Order of two Bloch levels at k = (1/2, 1/2, 0) in a body-centred tetragonal lattice with space group I4₁/amd

A particle in the infinite continuum has H = −∇² + V, with

V = −2 C₁
C₁ = cos 2x sin y sin z + cos x cos 2y cos z

The coordinates are the phases bᵢ·r of the conventional cell's reciprocal basis, so ∇² = ∂x² + ∂y² + 0.25∂z², with energies in units of ħ²b₁²/2m. Reciprocal vectors G = (h, j, l) have integer entries with h + j + l even, and |G|² = h² + j² + 0.25l².

At Bloch vector k = (1/2, 1/2, 0), sector A is even under (x, y, z) → (−x, −y + π, z) and (−y + π/2, −x + π/2, −z + 3π/2). Sector B is odd under (−y + π/2, −x + 3π/2, z + π/2) and (−x, −y, −z). Bound their lowest levels, E_A and E_B, and Δ = E_B − E_A.

Bounds are rounded outwards (lower ones down, upper ones up), and each term in a sum's upper bound is rounded up. Percentages and bounds on Δ come from the printed numbers.

Term by term V ≥ −(2×2) = −4, and subdividing the cell proves V ≥ v = −2.83.

Sector A has symmetrized waves of kinetic energy 0.5, 0.75, 1.5, …, of which eight are needed.

function | kinetic energy t | mean square
f₁ = cos(x/2 + y/2) + sin(x/2 + y/2) | 0.5 | 1
f₂ = cos(3x/2 + y/2 + z) + sin(3x/2 + y/2 − z) + sin(x/2 + 3y/2 + z) − cos(x/2 + 3y/2 − z) | 2.75 | 2
f₃ = sin(3x/2 + y/2 + z) + cos(3x/2 + y/2 − z) + cos(x/2 + 3y/2 + z) − sin(x/2 + 3y/2 − z) | 2.75 | 2
f₄ = cos(3x/2 − 3y/2 + z) + sin(3x/2 − 3y/2 − z) | 4.75 | 1
f₅ = cos(5x/2 − y/2 + z) − sin(5x/2 − y/2 − z) + cos(x/2 − 5y/2 + z) − sin(x/2 − 5y/2 − z) | 6.75 | 2
f₆ = sin(5x/2 − y/2 + z) − cos(5x/2 − y/2 − z) − sin(x/2 − 5y/2 + z) + cos(x/2 − 5y/2 − z) | 6.75 | 2
f₇ = cos(5x/2 + 3y/2 + z) − sin(5x/2 + 3y/2 − z) − sin(3x/2 + 5y/2 + z) − cos(3x/2 + 5y/2 − z) | 8.75 | 2
f₈ = sin(5x/2 + 3y/2 + z) − cos(5x/2 + 3y/2 − z) − cos(3x/2 + 5y/2 + z) − sin(3x/2 + 5y/2 − z) | 8.75 | 2

C₁f₁ = −(1/8) f₂ + (1/8) f₃ + (1/4) f₄ + (1/8) f₅ + (1/8) f₆ − (1/8) f₇ − (1/8) f₈
Vf₁ = 0.25 f₂ − 0.25 f₃ − 0.5 f₄ − 0.25 f₅ − 0.25 f₆ + 0.25 f₇ + 0.25 f₈

So f₁ has energy θ = 0.5, and squared couplings (after normalization) w₂ = 0.25²×2 = 0.125, w₃ = 0.25²×2 = 0.125, w₄ = 0.5² = 0.25, w₅ = 0.25²×2 = 0.125, w₆ = 0.25²×2 = 0.125, w₇ = 0.25²×2 = 0.125 and w₈ = 0.25²×2 = 0.125. W = V − v is nonnegative with mean 2.83 in f₁, so Cauchy–Schwarz gives W ≥ |Wf₁⟩⟨Wf₁|/⟨f₁, Wf₁⟩ (Aronszajn). This rank-one term lifts the lowest level of −∇² + v from −2.33 to at least E, for any E between that and the next level, −2.08, at which Σ w/(t + v − E) ≤ 2.83²/(E + 2.33) − 2.83. At E = −2.09 the left side is 0.25/2.01 + 0.25/4.01 + 0.25/6.01 + 0.25/8.01 ≤ 0.125 + 0.063 + 0.042 + 0.032 = 0.262 and the right is at least 30.54, so E_A ≥ −2.09. V averages 0 in f₄, so f₁ + u f₄ has energy (0.5 − u + 4.75 u²)/(1 + u²), and u = 0.12 gives E_A ≤ 0.45.

Sector B starts at t = 0.75, 1.5, 2.5, …, of which eight are needed.

function | t | mean square
g₁ = sin(x/2 − y/2 − z) | 0.75 | 1/2
g₂ = sin(3x/2 − y/2) − sin(x/2 − 3y/2) | 2.5 | 1
g₃ = sin(3x/2 − y/2 + 2z) + sin(x/2 − 3y/2 + 2z) | 3.5 | 1
g₄ = sin(3x/2 + 3y/2) cos 2z | 5.5 | 1/4
g₅ = sin(5x/2 + y/2) + sin(x/2 + 5y/2) | 6.5 | 1
g₆ = sin(5x/2 + y/2 − 2z) − sin(x/2 + 5y/2 + 2z) | 7.5 | 1
g₇ = sin(5x/2 − 3y/2) + sin(3x/2 − 5y/2) | 8.5 | 1
g₈ = sin(5x/2 − 3y/2 − 2z) − sin(3x/2 − 5y/2 − 2z) | 9.5 | 1

C₁g₁ = (1/8) g₂ − (1/8) g₃ + (1/4) g₄ − (1/8) g₅ + (1/8) g₆ + (1/8) g₇ − (1/8) g₈
Vg₁ = −0.25 g₂ + 0.25 g₃ − 0.5 g₄ + 0.25 g₅ − 0.25 g₆ − 0.25 g₇ + 0.25 g₈

Here θ = 0.75, and w₂ = 0.25²×2 = 0.125, w₃ = 0.25²×2 = 0.125, w₄ = 0.5²/2 = 0.125, w₅ = 0.25²×2 = 0.125, w₆ = 0.25²×2 = 0.125, w₇ = 0.25²×2 = 0.125 and w₈ = 0.25²×2 = 0.125. Now W has mean 2.83, and E = −1.34 lies between −2.08 and −1.33. The sum is 0.125/1.01 + 0.125/2.01 + 0.125/4.01 + 0.125/5.01 + 0.125/6.01 + 0.125/7.01 + 0.125/8.01 ≤ 0.124 + 0.063 + 0.032 + 0.025 + 0.021 + 0.018 + 0.016 = 0.299, against 2.83²/0.74 − 2.83 ≥ 7.992, so E_B ≥ −1.34. V averages 0 in g₂, so g₁ + u g₂ has energy (0.75 − u + 5 u²)/(1 + 2 u²), and u = 0.14 gives E_B ≤ 0.69.

So far −1.79 ≤ Δ ≤ 2.78, which leaves the order open. Now let P project on a sector's n functions of least kinetic energy, listed above or not. Ritz's upper bound ignores the rest. Schur's lower bound keeps the couplings to them, but lowers V to −2.83 among them. Aronszajn's lowers W = V + 2.83 ≥ 0 to WP(PWP)⁻¹PW, and also bounds the second level, which Temple's inequality needs.

sector | n | Ritz (upper) | Schur | Aronszajn | Temple | (upper − best lower)/splitting | time
A | 1 | 0.50 | −2.09 | −2.09 | no bound | 910% | 4 ms
A | 3 | 0.50 | −0.48 | −0.41 | no bound | 320% | 5 ms
A | 7 | 0.40 | 0.08 | 0.14 | no bound | 91% | 5 ms
A | 18 | 0.34 | 0.21 | 0.21 | −4.41 | 46% | 7 ms
A | 40 | 0.2603 | 0.2554 | 0.2556 | 0.0087 | 1.7% | 11 ms
A | 91 | 0.25687 | 0.25631 | 0.25632 | 0.21081 | 0.19% | 28 ms
A | 205 | 0.2563886 | 0.2563870 | 0.2563870 | 0.2561431 | 0.00056% | 0.1 s
B | 1 | 0.75 | −1.34 | −1.34 | no bound | 735% | 4 ms
B | 3 | 0.69 | −0.24 | −0.13 | no bound | 288% | 4 ms
B | 8 | 0.64 | 0.46 | 0.47 | −0.97 | 60% | 5 ms
B | 20 | 0.590 | 0.514 | 0.517 | −0.051 | 26% | 7 ms
B | 49 | 0.5421 | 0.5405 | 0.5406 | 0.5135 | 0.53% | 14 ms
B | 111 | 0.54099 | 0.54084 | 0.54084 | 0.53674 | 0.053% | 37 ms
B | 247 | 0.54086014 | 0.54085986 | 0.54085986 | 0.54084428 | 9.8×10⁻⁵% | 0.2 s

Hence 0.28447126 ≤ Δ ≤ 0.28447314, and A is lower. Among all the levels at this k (uncertified), E_A is shared by bands 1 and 2 and E_B is shared by bands 5 and 6.

First-order perturbation theory gives Δ = 0.25. Second order gives 0.5 − 0.25/2.25 − 0.25/4.25 − 0.25/6.25 − 0.25/8.25 ≈ 0.2598 for A, which is provably too high, by about 1.2% of |Δ|. For B it gives 0.75 − 0.125/1.75 − 0.125/2.75 − 0.125/4.75 − 0.125/5.75 − 0.125/6.75 − 0.125/7.75 − 0.125/8.75 ≈ 0.5361, which is provably too low, by about 1.7% of |Δ|.

Against E_A ≈ 0.256, at n = 7 the Ritz value, 0.391, is 0.135 too high and the Schur bound, 0.089, is 0.167 too low. The omitted part of the state has mean kinetic energy 5.9 and mean potential −0.4 (uncertified), where the bound assumes −2.83. Giving every omitted function the least of their kinetic energies, 3.5, makes the Schur bound −0.419, which multiplies its error by 4.0. Using the floor −4 instead makes the Schur bound −0.675, which multiplies its error by 5.6.